Supersymmetric fermions on a strip of five triangles

Spinless fermions may not occupy both ends of a bond, and the bonds are 1–2, 1–3, 2–3, 2–4, 3–4, 3–5, 4–5, 4–6, 5–6, 5–7, 6–7. Pᵢ projects on the states with all neighbours of i empty, and H = Σᵢ λᵢ²Pᵢ + Σ λᵢλⱼ(Pᵢc†ᵢcⱼPⱼ + h.c.), the second sum over bonds. Find the lowest eigenvalue E₀, and the particle numbers N at which it occurs, for
  (a) λ = (1, 3, 1, 3, 1, 1, 3)
  (b) λ = (2, 3, 1, 2, 1, 3, 2)
  (c) λ = (1, 1, 1, 1, 1, 1, 1)
  (d) λ = (1, 1, 1, 2, 2, 1, 2)

(a) Q = Σ λᵢcᵢPᵢ has Q² = 0 and QQ† + Q†Q = H. So H ≥ 0, and Q pairs every state of positive energy with one of the other parity. Counting configurations by N gives Witten's index 1 − 7 + 10 − 1 = 3, so E₀ = 0. With kets listing the occupied sites, created in ascending order, Q|i⟩ = λᵢ|∅⟩ and
  Q|14⟩ = −3|1⟩ + |4⟩; Q|15⟩ = −|1⟩ + |5⟩; Q|16⟩ = −|1⟩ + |6⟩; Q|17⟩ = −3|1⟩ + |7⟩; Q|25⟩ = −|2⟩ + 3|5⟩; Q|26⟩ = −|2⟩ + 3|6⟩; Q|27⟩ = −3|2⟩ + 3|7⟩; Q|36⟩ = −|3⟩ + |6⟩; Q|37⟩ = −3|3⟩ + |7⟩; Q|47⟩ = −3|4⟩ + 3|7⟩
  Q|147⟩ = 3|14⟩ − 3|17⟩ + |47⟩
On N = 1 to 3, Q has the ranks 1, 6, 1, whatever the λ, as rescaling each ket by the product of its λᵢ shows. A sector has as many zero-energy states as configurations, minus the ranks of Q into it and out of it. At N = 2 the number of zero-energy states is 10 − 6 − 1 = 3, such as 3|15⟩ − 3|16⟩ − |25⟩ + |26⟩. On that state Q gives the coefficients −3 + 3 on |1⟩, 1 − 1 on |2⟩, 3 − 3 on |5⟩, −3 + 3 on |6⟩, and Q† finds no free site. All these sums vanish. So E₀ = 0, and it occurs only at N = 2.

(b) Now
  Q|14⟩ = −2|1⟩ + 2|4⟩; Q|15⟩ = −|1⟩ + 2|5⟩; Q|16⟩ = −3|1⟩ + 2|6⟩; Q|17⟩ = −2|1⟩ + 2|7⟩; Q|25⟩ = −|2⟩ + 3|5⟩; Q|26⟩ = −3|2⟩ + 3|6⟩; Q|27⟩ = −2|2⟩ + 3|7⟩; Q|36⟩ = −3|3⟩ + |6⟩; Q|37⟩ = −2|3⟩ + |7⟩; Q|47⟩ = −2|4⟩ + 2|7⟩
  Q|147⟩ = 2|14⟩ − 2|17⟩ + 2|47⟩
On N = 1 to 3, Q has the ranks 1, 6, 1. At N = 2 the number of zero-energy states is 10 − 6 − 1 = 3, such as −3|15⟩ + |16⟩ + 2|25⟩ − |27⟩ − 2|36⟩ + 3|37⟩. On that state Q gives the coefficients 3 − 3 on |1⟩, −2 + 2 on |2⟩, 6 − 6 on |3⟩, −6 + 6 on |5⟩, 2 − 2 on |6⟩, −3 + 3 on |7⟩, and Q† finds no free site. All these sums vanish. So E₀ = 0, and it occurs only at N = 2.

(c) Now
  Q|14⟩ = −|1⟩ + |4⟩; Q|15⟩ = −|1⟩ + |5⟩; Q|16⟩ = −|1⟩ + |6⟩; Q|17⟩ = −|1⟩ + |7⟩; Q|25⟩ = −|2⟩ + |5⟩; Q|26⟩ = −|2⟩ + |6⟩; Q|27⟩ = −|2⟩ + |7⟩; Q|36⟩ = −|3⟩ + |6⟩; Q|37⟩ = −|3⟩ + |7⟩; Q|47⟩ = −|4⟩ + |7⟩
  Q|147⟩ = |14⟩ − |17⟩ + |47⟩
On N = 1 to 3, Q has the ranks 1, 6, 1. At N = 2 the number of zero-energy states is 10 − 6 − 1 = 3, such as |15⟩ − |16⟩ − |25⟩ + |26⟩. On that state Q gives the coefficients −1 + 1 on |1⟩, 1 − 1 on |2⟩, 1 − 1 on |5⟩, −1 + 1 on |6⟩, and Q† finds no free site. All these sums vanish. So E₀ = 0, and it occurs only at N = 2.

(d) Now
  Q|14⟩ = −2|1⟩ + |4⟩; Q|15⟩ = −2|1⟩ + |5⟩; Q|16⟩ = −|1⟩ + |6⟩; Q|17⟩ = −2|1⟩ + |7⟩; Q|25⟩ = −2|2⟩ + |5⟩; Q|26⟩ = −|2⟩ + |6⟩; Q|27⟩ = −2|2⟩ + |7⟩; Q|36⟩ = −|3⟩ + |6⟩; Q|37⟩ = −2|3⟩ + |7⟩; Q|47⟩ = −2|4⟩ + 2|7⟩
  Q|147⟩ = 2|14⟩ − 2|17⟩ + |47⟩
On N = 1 to 3, Q has the ranks 1, 6, 1. At N = 2 the number of zero-energy states is 10 − 6 − 1 = 3, such as |15⟩ − 2|16⟩ − |25⟩ + 2|26⟩. On that state Q gives the coefficients −2 + 2 on |1⟩, 2 − 2 on |2⟩, 1 − 1 on |5⟩, −2 + 2 on |6⟩, and Q† finds no free site. All these sums vanish. So E₀ = 0, and it occurs only at N = 2.